Completing the square for Li₂H₃⁸⁺ as a piece of the simple cubic lattice

Nuclei 1–5, of charges 3, 1, 3, 1, 1, are fixed at (0,0,0), (0,0,1), (0,1,1), (1,0,0) and (1,1,1), in units of 0.8. An electron in ℝ³, at distances r₁, …, r₅ from them, has H = −½Δ − 3/r₁ − 1/r₂ − 3/r₃ − 1/r₄ − 1/r₅ in atomic units. We bound its ground energy E from below by an inequality that holds point by point.

Bounds are rounded outwards (lower ones down, upper ones up), and the proved floor on W also leaves a small margin. Gaps, and the percentages of them closed, come from the printed numbers.

For any real vector field F, ‖∇ψ + Fψ‖² ≥ 0 shows that E is at least the infimum of W = V + ½div F − ½|F|², V being H's potential. With unit vectors uᵢ pointing away from the nuclei, div uᵢ = 2/rᵢ. So F = 3u₁ + u₂ + 3u₃ + u₄ + u₅ cancels V exactly, but reaches |F| = 9 far away and proves only E ≥ −40.5.

The point group Cs makes the sites within {1,3} and {4,5} equivalent. The distances are
site | to 1 | to 2 | to 3 | to 4 | to 5
1 | 0 | 0.8 | 1.13 | 0.8 | 1.39
2 | 0.8 | 0 | 0.8 | 1.13 | 1.13
4 | 0.8 | 1.13 | 1.39 | 0 | 1.13

Keep those cusps but let F = Σ fᵢuᵢ weaken with tᵢ = rᵢ/(rᵢ + 0.8). Then V + ½div F = Σ [(fᵢ − Zᵢ)/rᵢ + ½uᵢ·∇fᵢ], Zᵢ being the charges. Tuning the coefficients, and then searching among round ones nearby, gives
f₁ = 3 − 5t₁ − 5.5t₁² + 4t₁t₂ + 4t₁t₃ + 1.5t₁t₄ + t₁t₅,
f₂ = 1 − t₂ − 3t₂² + 0.5t₂(t₁+t₃) + 0.5t₂(t₄+t₅),
f₄ = 1 − t₄ − 1.5t₄² + 0.5t₄t₁ − 0.5t₄t₂ + t₄t₃,
and the others by symmetry. Far away every t is 1, so Σ fᵢ = 2×3 + (−1) + 2×(−0.5) = 4 and W = −8. At some nearer points, in floating point, with W from the two rounded columns before it:
point | all tᵢ | all fᵢ | V + ½div F | ½F² | W
centroid | 0.45 0.41 0.45 0.48 0.48 | 1.72 0.47 1.72 0.39 0.39 | −10.027 | 1.086 | −11.113
midway 1–2 | 0.33 0.33 0.53 0.53 0.60 | 2.33 0.66 0.99 0.33 0.12 | −9.741 | 1.429 | −11.170
midway 1–4 | 0.33 0.53 0.60 0.33 0.60 | 2.59 0.13 0.83 0.67 0.08 | −7.653 | 2.932 | −10.585
midway 4–5 | 0.55 0.55 0.55 0.41 0.41 | 1.58 0.07 1.58 0.56 0.56 | −7.350 | 3.461 | −10.811
midway 1–3 | 0.41 0.41 0.41 0.55 0.55 | 1.93 0.47 1.93 0.22 0.22 | −10.254 | 0.177 | −10.431
At a nucleus W stays finite, but can depend on the direction of approach: −10.00 ± 1.45 at 1, −10.63 ± 0.74 at 2 and −10.10 ± 1.58 at 4. The lowest value that a search finds is −11.840, at the distances 0.38, 0.67, 1.3, 0.82, 1.5 from the nuclei. Points prove nothing between them, so interval arithmetic covers space, up to symmetry, with about 70000 boxes, and proves W ≥ −11.85 in all of them and beyond. Hence E ≥ −11.85.

W is concave in the coefficients, so tuning them is a convex problem. The proved floors below come from unrounded coefficients, tuned with a penalty on their size and a margin far away to spare boxes; the last column is the optimum without those, on sample points and uncertified. If ten million boxes give no proof, the penalty is raised, and the table counts only the last try. Gaps are measured from the top of −11.218 ≤ E ≤ −11.171, which 11 Sturmian shells give in 1.6 s.
terms in fᵢ | coefficients | E ≥ | gap/(−E) | boxes | time | optimum
tᵢ | 3 | −19.3 | 73% | 4000 | 0.2 s | −19.1
up to tᵢ² | 6 | −15.8 | 41% | 7000 | 0.4 s | −15.5
up to tᵢ⁴ | 12 | −12.9 | 15% | 50000 | 0.5 s | −12.8
up to tᵢ², tᵢtⱼ | 16 | −11.75 | 5.2% | 100000 | 1.4 s | −11.70
up to tᵢ³, tᵢtⱼ | 19 | −11.56 | 3.5% | 600000 | 2.7 s | −11.54
up to tᵢ⁴, tᵢtⱼ, tᵢ²tⱼ, tᵢtⱼ² | 42 | −11.33 | 1.4% | 5000000 | 19 s | −11.32

From the optimum −15.5, two more powers of tᵢ close 62% of the gap, and the products tᵢtⱼ instead close 88%. Leaving out one product and its symmetric partners lowers the optimum −11.70 to −12.12 for t₁t₂ (0.8 apart), but widens the fourth row's optimal gap by under a fifth for t₁t₃ (1.13 apart), t₁t₄ (0.8 apart), t₁t₅ (1.39 apart), t₂t₄ (1.13 apart) or t₄t₅ (1.13 apart).